Do the charges −1, −0.95 and 1 bind at masses 1, 1 and 4?

In the 3D continuum (ħ = 1), three particles with masses 1, 1 and 4 and charges −1, −0.95 and 1 have
H = p₁²/2 + p₂²/2 + p₃²/8 + 0.95/r₁₂ − 1/r₁₃ − 0.95/r₂₃.
E is the bottom of the spectrum at zero total momentum, with no exchange symmetry imposed.

Final and intermediate bounds are rounded outwards (lower ones down, upper ones up), with their coefficients rounded in the safe direction, the masses around a fixed centre up and the limit on ε down. Percentages come from the printed numbers.

1. The threshold. The atom 13 has reduced mass 0.8 and energy −0.4 and the atom 23 has reduced mass 0.8 and energy −0.361, so binding means E < −0.4.

2. One exponential. Any state's mean energy bounds E from above. Put r₁₂ = x + y, r₁₃ = x + z, r₂₃ = y + z, with volume r₁₂r₁₃r₂₃ dx dy dz. For the weight exp(−αx − βy − γz), let Π = αβγ. In units of 1/Π³, the overlap (the integral of 1) is 2(α + β + γ)(αβ + αγ + βγ) − 4Π, and the integral of 1/r₁₂ is 2α²β² + (α + β + γ)Π. By parts, ψ = e^(−F) has ⟨p²⟩ = ⟨∇²F⟩/2. Between two exponentials with exponents a, b and a′, b′ at a particle, its p² gives (a + b)(a′ + b′) − (ab′ + a′b)(1 − cos θ), with θ the angle there, and the integral of 1 − cos θ₁ is 4α²(β + γ). Take ψ = exp(−6r₁₃ − r₂₃/2).
ψ² has (α, β, γ) = (12, 1, 13), Π = 156 and overlap 2·26·181 − 4·156 = 8788. 1/r₁₂ gives 2·12² + 4056 = 4344, 1/r₁₃ gives 2·156² + 4056 = 52728 and 1/r₂₃ gives 2·13² + 4056 = 4394.
Then p₁² gives 6·52728 = 316368, p₂² gives (1/2)·4394 = 2197 and p₃² gives 6·52728 + (1/2)·4394 = 318565. The kinetic energy is (1/2)·316368 + (1/2)·2197 + (1/8)·318565 = 1592825/8 and the net attraction is −0.95·4344 + 52728 + 0.95·4394 = 105551/2.
Multiplying the exponents by λ gives ⟨H⟩ ≤ 22.6563λ² − 6.00540λ. At λ ≈ 0.1325, E ≤ −6.00540²/(4·22.6563) ≤ −0.39795. That is 0.51% above −0.4.

3. Two exponentials. Take ψ = φ + 2χ/3, with φ = exp(r₁₂ − 3r₁₃ − 5r₂₃) and χ = exp(−5r₁₃ − r₂₃).
φ² has (α, β, γ) = (4, 8, 16), Π = 512 and overlap 2·28·224 − 4·512 = 10496. 1/r₁₂ gives 2·32² + 14336 = 16384, 1/r₁₃ gives 2·64² + 14336 = 22528 and 1/r₂₃ gives 2·128² + 14336 = 47104.
Then p₁² gives −16384 + 3·22528 = 51200, p₂² gives −16384 + 5·47104 = 219136 and p₃² gives 3·22528 + 5·47104 = 303104. The kinetic energy is (1/2)·51200 + (1/2)·219136 + (1/8)·303104 = 173056 and the net attraction is −0.95·16384 + 22528 + 0.95·47104 = 51712.
φχ has (α, β, γ) = (7, 5, 14), Π = 490 and overlap 2·26·203 − 4·490 = 8596. 1/r₁₂ gives 2·35² + 12740 = 15190, 1/r₁₃ gives 2·98² + 12740 = 31948 and 1/r₂₃ gives 2·70² + 12740 = 22540. The three 1 − cos θ give 3724, 2100 and 9408.
Then p₁² gives 10·8596 + 5·3724 = 104580, p₂² gives 4·8596 + 2100 = 36484 and p₃² gives 48·8596 − 28·9408 = 149184. The kinetic energy is (1/2)·104580 + (1/2)·36484 + (1/8)·149184 = 89180 and the net attraction is −0.95·15190 + 31948 + 0.95·22540 = 77861/2.
χ² has (α, β, γ) = (10, 2, 12), Π = 240 and overlap 2·24·164 − 4·240 = 6912. 1/r₁₂ gives 2·20² + 5760 = 6560, 1/r₁₃ gives 2·120² + 5760 = 34560 and 1/r₂₃ gives 2·24² + 5760 = 6912.
Then p₁² gives 5·34560 = 172800, p₂² gives 6912 and p₃² gives 5·34560 + 6912 = 179712. The kinetic energy is (1/2)·172800 + (1/2)·6912 + (1/8)·179712 = 112320 and the net attraction is −0.95·6560 + 34560 + 0.95·6912 = 34894.4.
Relative to φ², the other two have the weights (4/3)·(256/245)³ ≈ 1.521109 and (4/9)·(32/15)³ ≈ 4.315128. The sums are about 53397.6 for the norm, 793384 for the kinetic energy and 261503 for the attraction.
Multiplying the exponents by λ gives ⟨H⟩ ≤ 14.8581λ² − 4.89728λ. At λ ≈ 0.1648, E ≤ −4.89728²/(4·14.8581) ≤ −0.40354.

4. Bazley's lower bound. Since p₃² = (p₁ + p₂)² = 0.18p₁² − 9p₂²/41 + (50/41)(0.82p₁ + p₂)², the kinetic energy is at least that of masses 0.957 and 1.06 around a fixed centre. Without 0.95/r₁₂ the ground state is exp(−0.957r₁₃ − 1.007r₂₃), at −0.4785 − 0.478325 = −0.956825, and the next level is 0.35874375 higher. The bare ground state has ⟨r₁₂⟩ = 3/1.914 + 3/2.014 − (3·0.957² + 7·0.957·1.007 + 3·1.007²)/(2·1.964³) ≤ 2.230, so by Cauchy–Schwarz 0.95/r₁₂ is at least 0.95/2.230 times its projector. That lifts this one state and leaves the next level where it is.
E ≥ −0.956825 + min(0.95/2.230, 0.35874375) ≥ −0.59809.

Result: −0.59809 ≤ E ≤ −0.40354. The system is bound by at least 0.40354 − 0.4 = 0.00354, or about 0.885% of the atom's binding energy, which step 2's state missed. A large basis gives −0.40733 (uncertified), so the proof finds about 48% of the binding.
Step 3's state has ⟨1/r₁₂⟩ ≤ 0.210, ⟨1/r₁₃⟩ ≈ 0.680 and ⟨1/r₂₃⟩ ≈ 0.343. So it stays below −0.4 while the coefficient of 1/r₁₂ is under 0.95 + 0.00354/0.210 ≥ 0.966.

Second case. Three particles with masses 1, 1 and 4 and charges −1, −1 and 1.05 have
H = p₁²/2 + p₂²/2 + p₃²/8 + 1/r₁₂ − 1.05/r₁₃ − 1.05/r₂₃.

1. The threshold. The atom 13 has reduced mass 0.8 and energy −0.441, so binding means E < −0.441. Far away, particle 2 feels −1/(20r), which guarantees some binding but not how much.

2. One exponential. Take ψ = exp(r₁₂/2 − 5r₁₃/2 − 5r₂₃/2).
ψ² has (α, β, γ) = (4, 4, 10), Π = 160 and overlap 2·18·96 − 4·160 = 2816. 1/r₁₂ gives 2·16² + 2880 = 3392, 1/r₁₃ gives 2·40² + 2880 = 6080 and 1/r₂₃ gives 2·40² + 2880 = 6080.
Then p₁² gives −(1/2)·3392 + (5/2)·6080 = 13504, p₂² gives −(1/2)·3392 + (5/2)·6080 = 13504 and p₃² gives (5/2)·6080 + (5/2)·6080 = 30400. The kinetic energy is (1/2)·13504 + (1/2)·13504 + (1/8)·30400 = 17304 and the net attraction is −3392 + 1.05·6080 + 1.05·6080 = 9376.
Multiplying the exponents by λ gives ⟨H⟩ ≤ 6.14489λ² − 3.32954λ. At λ ≈ 0.2709, E ≤ −3.32954²/(4·6.14489) ≤ −0.45101. That is 2.3% below −0.441.

3. Two exponentials. Take ψ = φ + χ, with φ = exp(r₁₂ − 9r₁₃ − 4r₂₃) and χ = exp(r₁₂ − 4r₁₃ − 9r₂₃).
φ² has (α, β, γ) = (16, 6, 26), Π = 2496 and overlap 2·48·668 − 4·2496 = 54144. 1/r₁₂ gives 2·96² + 119808 = 138240, 1/r₁₃ gives 2·416² + 119808 = 465920 and 1/r₂₃ gives 2·156² + 119808 = 168480.
Then p₁² gives −138240 + 9·465920 = 4055040, p₂² gives −138240 + 4·168480 = 535680 and p₃² gives 9·465920 + 4·168480 = 4867200. The kinetic energy is (1/2)·4055040 + (1/2)·535680 + (1/8)·4867200 = 2903760 and the net attraction is −138240 + 1.05·465920 + 1.05·168480 = 527880.
φχ has (α, β, γ) = (11, 11, 26), Π = 3146 and overlap 2·48·693 − 4·3146 = 53944. 1/r₁₂ gives 2·121² + 151008 = 180290, 1/r₁₃ gives 2·286² + 151008 = 314600 and 1/r₂₃ gives 2·286² + 151008 = 314600. The three 1 − cos θ give 17908, 17908 and 59488.
Then p₁² gives 24·53944 + 13·17908 = 1527460, p₂² gives 24·53944 + 13·17908 = 1527460 and p₃² gives 169·53944 − 97·59488 = 3346200. The kinetic energy is (1/2)·1527460 + (1/2)·1527460 + (1/8)·3346200 = 1945735 and the net attraction is −180290 + 1.05·314600 + 1.05·314600 = 480370.
χ² mirrors φ², so φχ counts with the relative weight (96/121)³ ≈ 0.4994104. The sums are about 81084.2 for the norm, 3875480 for the kinetic energy and 767782 for the attraction.
Multiplying the exponents by λ gives ⟨H⟩ ≤ 47.7958λ² − 9.46894λ. At λ ≈ 0.09906, E ≤ −9.46894²/(4·47.7958) ≤ −0.46897.

4. Bazley's lower bound. Dropping p₃²/8 leaves the masses 1 and 1 around a fixed centre. Without 1/r₁₂ the ground state is exp(−1.05r₁₃ − 1.05r₂₃), at −0.55125 − 0.55125 = −1.1025, and the next level is 0.4134375 higher. The bare ground state has ⟨r₁₂⟩ = 35/(16·1.05) = 25/12, so by Cauchy–Schwarz 1/r₁₂ is at least 1/(25/12) times its projector.
E ≥ −1.1025 + min(1/(25/12), 0.4134375) = −441/640 ≥ −0.68907.

Result: −0.68907 ≤ E ≤ −0.46897. The system is bound by at least 0.46897 − 0.441 = 0.02797, or about 6.3% of the atom's binding energy. A large basis gives −0.47476 (uncertified), so the proof finds about 83% of the binding.
Step 3's state has ⟨1/r₁₂⟩ ≤ 0.279, ⟨1/r₁₃⟩ ≈ 0.579 and ⟨1/r₂₃⟩ ≈ 0.579. So it stays below −0.441 while the coefficient of 1/r₁₂ is under 1 + 0.02797/0.279 ≥ 1.10. Its symmetry also makes ⟨H⟩ the same for the inverse masses 1 ± ε, whose threshold is −0.55125/(5/4 − ε). Since 5/4 − 0.55125/0.46897 > 0.074, those bind for all ε ≤ 0.074.